Two electrons in a double well, in one dimension

Two electrons (ħ = m = 1) move in the continuum on the whole line, in the potential v(x) = −3 exp(−(x + 1.25)²) − 2 exp(−(x − 1.25)²). They have the softened Coulomb repulsion w(r) = 1/√(r² + 1). E is the lowest singlet, and E′ the lowest triplet.

Bounds, including those on v, orbital energies and Onsager's cost, are rounded outwards (lower ones down, upper ones up). Tabulated gaps and the percentage recovered come from the printed numbers.

Cutting the line at ±7 with Neumann conditions can only lower E, and v ≥ −0.001 outside. With one or two electrons out there, their repulsion dropped and the rest bounded as below, the energy is at least −2.010 − 0.001 = −2.011 or −2 × 0.001 = −0.002. So a lower bound for |x| < 7 holds on the whole line, up to −2.011.

Inside the cuts, orbitals 1 to 4 have energies of at least −2.010, −1.237, −0.412, 0.008. Dropping w gives E ≥ −2 × 2.010 = −4.020.

Onsager: w is positive definite, so the two electrons with countercharges 1.5 and 0.4 at −1.25 and 1.25 have energy ≥ 0, self-terms included. In place of their repulsion, v gains 1.5w(|x + 1.25|) + 0.4w(|x − 1.25|), at a cost of ½(2 + 1.5² + 0.4²)w(0) + 0.6w(2.5) ≤ 2.428. The new levels inside the cuts give E ≥ −2 × 0.550 − 2.428 = −3.528, recovering 62% of w's effect (about 0.800).

A preliminary trial state gives E ≤ −3.21. Bazley's inequality w ≥ P[P(w + c)⁻¹P]⁻¹P − c holds for any projection P and shift c > 0. If P keeps the orbital products with energy under the cutoff −3.21 + c, all others stay at or above −3.21, and a finite matrix gives the bound. For the orbitals (1,1) alone, ⟨w⟩ ≈ 0.823 would become 1/0.6662 − 0.7 ≈ 0.801 at c = 0.7. The cutoff −2.51 keeps (1,1) and (1,2), where 1/(w + 0.7) ≈ [[0.666, 0.046], [0.046, 0.867]]. From unrounded entries and orbital energies, H becomes [[−3.212, −0.080], [−0.080, −2.788]], which gives −3.227. The best trial state's main configurations in the first eight orbitals have these uncertified weights.
orbitals | energy | in that matrix's lowest state | in the best trial state (hard-wall orbitals)
(1,1) | −2 × 2.010 = −4.020 | 0.9675 | 0.9606
(1,2) | −2.010 − 1.237 = −3.247 | 0.0325 | 0.0350
(2,2) | −2 × 1.237 = −2.474 | left out | 0.0013
(1,3) | −2.010 − 0.412 = −2.422 | left out | 0.0010
(2,3) | −1.237 − 0.412 = −1.649 | left out | 0.0006
(1,4) | −2.010 + 0.008 = −2.002 | left out | 0.0005
(3,3) | −2 × 0.412 = −0.824 | left out | 0.0004
all others | – | under 0.0005 | 0.0006

Rayleigh–Ritz with walls at ±7 gives upper bounds, and gaps are relative to w's effect, 0.800.
c | cutoff | Neumann states | lower | upper | gap | time
0.7 | −2.51 | 2 | −3.227 | −3.210 | 2.1% | 40 ms
1.5 | −1.71 | 7 | −3.2217 | −3.2148 | 0.86% | 40 ms
3 | −0.21 | 21 | −3.2200 | −3.2186 | 0.18% | 50 ms
5 | 1.79 | 56 | −3.21962 | −3.21935 | 0.034% | 50 ms
10 | 6.79 | 141 | −3.219555 | −3.219532 | 0.0029% | 80 ms
30 | 26.79 | 466 | −3.2195513 | −3.2195491 | 0.00028% | 0.30 s
So −3.2195513 ≤ E ≤ −3.2195491. Even without w, the enclosures of the orbital energies would leave a gap of 1.3×10⁻⁶. The trial state has ⟨w⟩ ≈ 0.762 and largest natural occupations 1.992, 0.007, 0.001, under 0.001, with 1.80 and 0.20 electrons nearest to x = −1.25 and 1.25.

The same method encloses the other state.
state | bound without w (inside the cuts) | main orbitals and weight | lower | upper | minus E
lowest triplet | −3.247 | (1,2), 99% | −2.8384002 | −2.8383964 | [0.3811489, 0.3811549]

Other repulsions give:
w | E | E′ − E
0.1/√(r² + 1) | [−3.93616, −3.93615] | [0.73236, 0.73239]
0.25/√(r² + 1) | [−3.81370, −3.81369] | [0.67222, 0.67224]
0.5/√(r² + 1) | [−3.61173, −3.61171] | [0.57278, 0.57282]
1.5/√(r² + 1) | [−2.85799, −2.85797] | [0.21455, 0.21459]